A three-state model of the dipole moment μ_z of trans-HCNH, bounded by hand

HCNH is a chain H–C–N–H′ with dihedral angle τ (0° is cis), with z pointing from C to N and H in the yz plane on the +y side. It has C–H = 1.11 Å, C–N = 1.23 Å, N–H′ = 1.03 Å, ∠HCN = 125°, ∠H′NC = 119° and τ = 180°. Take the Coulomb Hamiltonian Ĥ of 7 electrons (8 more are frozen) in 8 orbitals: 5a′² 6a′² 1a″² 7a′¹ of Hartree–Fock (ROHF) in cc-pVDZ, and the 4 virtual combinations closest to the STO-3G space. A is the dipole moment μ_z, Σqz over all charges q, about the centre of nuclear charge (in D).

Keep only the ROHF determinant Φ and the normalized parts 1a″² → 2a″² of ĤΦ and 1a″ → 2a″ of AΦ. In that order, rounding defines a finite model. With rows separated by semicolons, the energy above Φ's, in 0.01 Eh, is
H = [0, 15, 0; 15, 82, 9; 0, 9, 53],
and A = −0.634 + 0.1B, with
B = [0, 0, 40; 0, 29, 40; 40, 40, 15].
Enclose ⟨B⟩ in the lowest eigenvector ψ of H, whose eigenvalue is E₀. Bounds are rounded outwards.

The bounds on s² and 2sΔ, and the second proof's energy U, are rounded up before they are used. Widths and the percentage come from the printed numbers.

Without its first row and column, H has Gershgorin discs that start at 82 − 9 = 73 and 53 − 9 = 44. By interlacing, its second eigenvalue is at least β = 44. The discs of B give −65 ≤ B ≤ 95. A trial vector with mean energy U and variance σ² is within an angle of ψ whose sine s obeys s² ≤ σ²/(σ² + (β − U)²). If B has mean b and variance Δ² in it, splitting ψ along and across it gives b − 2sΔ − s²(b + 65) ≤ ⟨B⟩ ≤ b + 2sΔ + s²(95 − b).

Φ itself has U = b = 0, σ² = 15² = 225 and Δ² = 40² = 1600. So s² ≤ 225/(225 + 44²) ≈ 0.105, 2sΔ ≤ 26.0, and ⟨B⟩ lies in [−33, 36].

First-order perturbation theory gives (1, −15/82, 0/53), and 20 times that rounds to v = (20, −4, 0). Then v·v = 416, Hv = (−60, −28, −36) and Bv = (0, −116, 640), so U = −1088/416 ≈ −2.61538, σ² = 5680/416 − U² ≈ 6.8136, b = 464/416 ≈ 1.115 and Δ² = 423056/416 − b² ≈ 1016. So s² ≤ 6.8136/(6.8136 + 46.615²) ≈ 0.00313, 2sΔ ≤ 3.57, and ⟨B⟩ lies in [−2.7, 5.0].

Correcting each entry but the first by its residual over H_ii − U gives (20, −4 + 38.5/84.6, 36/55.6), and 5 times that rounds to v = (100, −18, 3). Then v·v = 10333, Hv = (−270, 51, −3) and Bv = (120, −402, 3325), so U = −27927/10333 ≈ −2.70270009, σ² = 75510/10333 − U² ≈ 0.0030673, b = 29211/10333 ≈ 2.827 and Δ² = 11231629/10333 − b² ≈ 1079. So s² ≤ 0.0030673/(0.0030673 + 46.703²) ≈ 1.41×10⁻⁶, 2sΔ ≤ 0.0781, and ⟨B⟩ lies in [2.74, 2.91].

A second proof needs no gap. If H + λB − L is positive, its mean in ψ gives λ⟨B⟩ ≥ L − E₀ ≥ L − U, with U = −2.7027 from the last v. Each L is just under the lowest eigenvalue of H + λB, found numerically, at the best of 12 round λ of each sign. For λ = 0.002 and L = −2.69729 that matrix is [2.69729, 15, 0.08; 15, 84.75529, 9.08; 0.08, 9.08, 55.72729]. Eliminating from the last row up, exactly but shown rounded, leaves [2.697175, 14.986965; 14.986965, 83.275828], and finally 2.697175 − 14.986965²/83.275828 ≈ 4×10⁻⁶. All pivots are positive, so ⟨B⟩ ≥ (−2.69729 + 2.7027)/0.002 = 2.705.

For λ = −0.002 and L = −2.70838 that matrix is [2.70838, 15, −0.08; 15, 84.65038, 8.92; −0.08, 8.92, 55.67838]. Eliminating from the last row up, exactly but shown rounded, leaves [2.708265, 15.012816; 15.012816, 83.221344], and finally 2.708265 − 15.012816²/83.221344 ≈ 1×10⁻⁵. All pivots are positive, so ⟨B⟩ ≤ (−2.70838 + 2.7027)/(−0.002) = 2.84.

The second proof's interval is 1.3 times narrower than the first proof's best. Together they put ⟨B⟩ in [2.74, 2.84], and this model's ⟨A⟩ in [−0.36, −0.35] D. Diagonalization (uncertified) gives E₀ = −2.70275, a second eigenvalue of 50.7 against β = 44, and ⟨B⟩ = 2.771, of whose size the width is 3.6%. With all ²A′ states of these orbitals, ⟨A⟩ would be −0.15; the bounds cover neither the truncation nor the rounding.